A trapped particle with a non-parabolic dispersion

(a) A particle in three dimensions has the energy K + r², with ħ = 1 and K = 2p⁴ + 4p², where p is the size of its momentum. Enclose its lowest level, written E₀.
(b) As in (a), with K = 4p⁴ + 4p².

Bounds are rounded outwards (lower ones down, upper ones up). Gaps and percentages come from the rounded numbers as printed.

(a) In momentum space the trap acts as the kinetic energy and K as the potential. Renaming p as r gives H = −∇² + V. Here V = 2r⁴ + 4r². The ground state has no node, so work among radial states. Here ∇²ψ = ψ″ + 2ψ′/r, with weight r².

For real W(r), integrating ‖ψ′ + Wψ‖² by parts gives H = A†A + U, with A = d/dr + W and U = V + div W − W², where div W = W′ + 2W/r (it is enough to treat ψ that vanish near r = 0). As A†A ≥ 0, E₀ ≥ inf U, and a number lies under U if the difference can be written with no negative term.

With W = ar, U = 2r⁴ + (4 − a²)r² + 3a, and inf U is largest near a = 2.53. For W = 5r/2,
  div W = 15/2 and W² = 25r²/4
  U = 2r⁴ − 9r²/4 + 15/2
  U − 41/6 = 2r⁴ − 9r²/4 + 2/3 = 2(r² − 9/16)² + 13/384 ≥ 0
so E₀ ≥ 41/6 > 6.833.

With W = br² + ar, U = (2 − b²)r⁴ − 2abr³ + (4 − a²)r² + 4br + 3a, and inf U is largest near a = 2.36 and b = 0.328. For W = 9r²/25 + 59r/25,
  div W = 36r/25 + 177/25 and W² = 81r⁴/625 + 1062r³/625 + 3481r²/625
  U = 1169r⁴/625 − 1062r³/625 − 981r²/625 + 36r/25 + 177/25
  U − 177/25 = r(r − 7/8)²(1169r/625 + 287/500) + r(r − 1)² + 23r²/8000 + 17r/32000 ≥ 0
so E₀ ≥ 177/25 = 7.08.

Upper bound. The mean energy of any trial state is at least E₀. The state ψ = e^(−ar²/2) has ⟨rⁿ⁺²⟩/⟨rⁿ⟩ = (n + 3)/(2a), and kinetic energy 3a/2. So ⟨H⟩ = 3a/2 + 15/(2a²) + 6/a, which has a minimum near a = 2.76, and a = 8/3 gives E₀ ≤ 4 + 135/128 + 9/4 = 935/128 < 7.305.

A more flexible state does better. Take ψ = (1 + 3r²/5)φ with φ = e^(−7r²/4), so that ψ′/φ = −21r³/10 − 23r/10. Averaging over the normalized φ², ⟨rⁿ⁺²⟩/⟨rⁿ⟩ = (n + 3)/7, so ⟨r²⟩ = 3/7, ⟨r⁴⟩ = 15/49, ⟨r⁶⟩ = 15/49 and ⟨r⁸⟩ = 135/343. Then
  norm = ⟨9r⁴/25 + 6r²/5 + 1⟩ = 27/245 + 18/35 + 1 = 398/245
  kinetic = ⟨441r⁶/100 + 483r⁴/50 + 529r²/100⟩ = 27/20 + 207/70 + 1587/700 = 2301/350
  potential = ⟨18r⁸/25 + 96r⁶/25 + 34r⁴/5 + 4r²⟩ = 486/1715 + 288/245 + 102/49 + 12/7 = 9012/1715
and E₀ ≤ (2301/350 + 9012/1715)/(398/245) < 7.282.

So 7.080 ≤ E₀ ≤ 7.282, a gap of 2.8% of the zero-point energy. Numerically (uncertified) E₀ ≈ 7.2790. On the same scale the lower bounds 6.833 and 7.080 miss it by 6.1% and 2.7%, and the upper bounds 7.305 and 7.282 by 0.36% and 0.041%.

(b) Here V = 4r⁴ + 4r².

With W = ar, U = 4r⁴ + (4 − a²)r² + 3a, and inf U is largest near a = 2.86. For W = 3r,
  div W = 9 and W² = 9r²
  U = 4r⁴ − 5r² + 9
  U − 119/16 = 4r⁴ − 5r² + 25/16 = 4(r² − 5/8)² ≥ 0
so E₀ ≥ 119/16 = 7.4375.

With W = br² + ar, U = (4 − b²)r⁴ − 2abr³ + (4 − a²)r² + 4br + 3a, and inf U is largest near a = 2.61 and b = 0.533. For W = r²/2 + 21r/8,
  div W = 2r + 63/8 and W² = r⁴/4 + 21r³/8 + 441r²/64
  U = 15r⁴/4 − 21r³/8 − 185r²/64 + 2r + 63/8
  U − 39/5 = 15r⁴/4 − 21r³/8 − 185r²/64 + 2r + 3/40 = (r − 4/5)²(15r²/4 + 27r/8 + 7/64) + 3r/200 + 1/200 ≥ 0
so E₀ ≥ 39/5 = 7.8.

Upper bound. The state ψ = e^(−ar²/2) has ⟨rⁿ⁺²⟩/⟨rⁿ⟩ = (n + 3)/(2a), and kinetic energy 3a/2. So ⟨H⟩ = 3a/2 + 15/a² + 6/a, which has a minimum near a = 3.20, and a = 10/3 gives E₀ ≤ 5 + 27/20 + 9/5 = 163/20 = 8.15.

A more flexible state does better. Take ψ = (1 + 4r²/5)φ with φ = e^(−21r²/10), so that ψ′/φ = −84r³/25 − 13r/5. Averaging over the normalized φ², ⟨rⁿ⁺²⟩/⟨rⁿ⟩ = 5(n + 3)/42, so ⟨r²⟩ = 5/14, ⟨r⁴⟩ = 125/588, ⟨r⁶⟩ = 625/3528 and ⟨r⁸⟩ = 3125/16464. Then
  norm = ⟨16r⁴/25 + 8r²/5 + 1⟩ = 20/147 + 4/7 + 1 = 251/147
  kinetic = ⟨7056r⁶/625 + 2184r⁴/125 + 169r²/25⟩ = 2 + 26/7 + 169/70 = 569/70
  potential = ⟨64r⁸/25 + 224r⁶/25 + 52r⁴/5 + 4r²⟩ = 500/1029 + 100/63 + 325/147 + 10/7 = 17635/3087
and E₀ ≤ (569/70 + 17635/3087)/(251/147) < 8.1063.

So 7.8000 ≤ E₀ ≤ 8.1063, a gap of 3.8% of the zero-point energy. Numerically (uncertified) E₀ ≈ 8.10386. On the same scale the lower bounds 7.4375 and 7.8000 miss it by 8.2% and 3.7%, and the upper bounds 8.1500 and 8.1063 by 0.57% and 0.030%.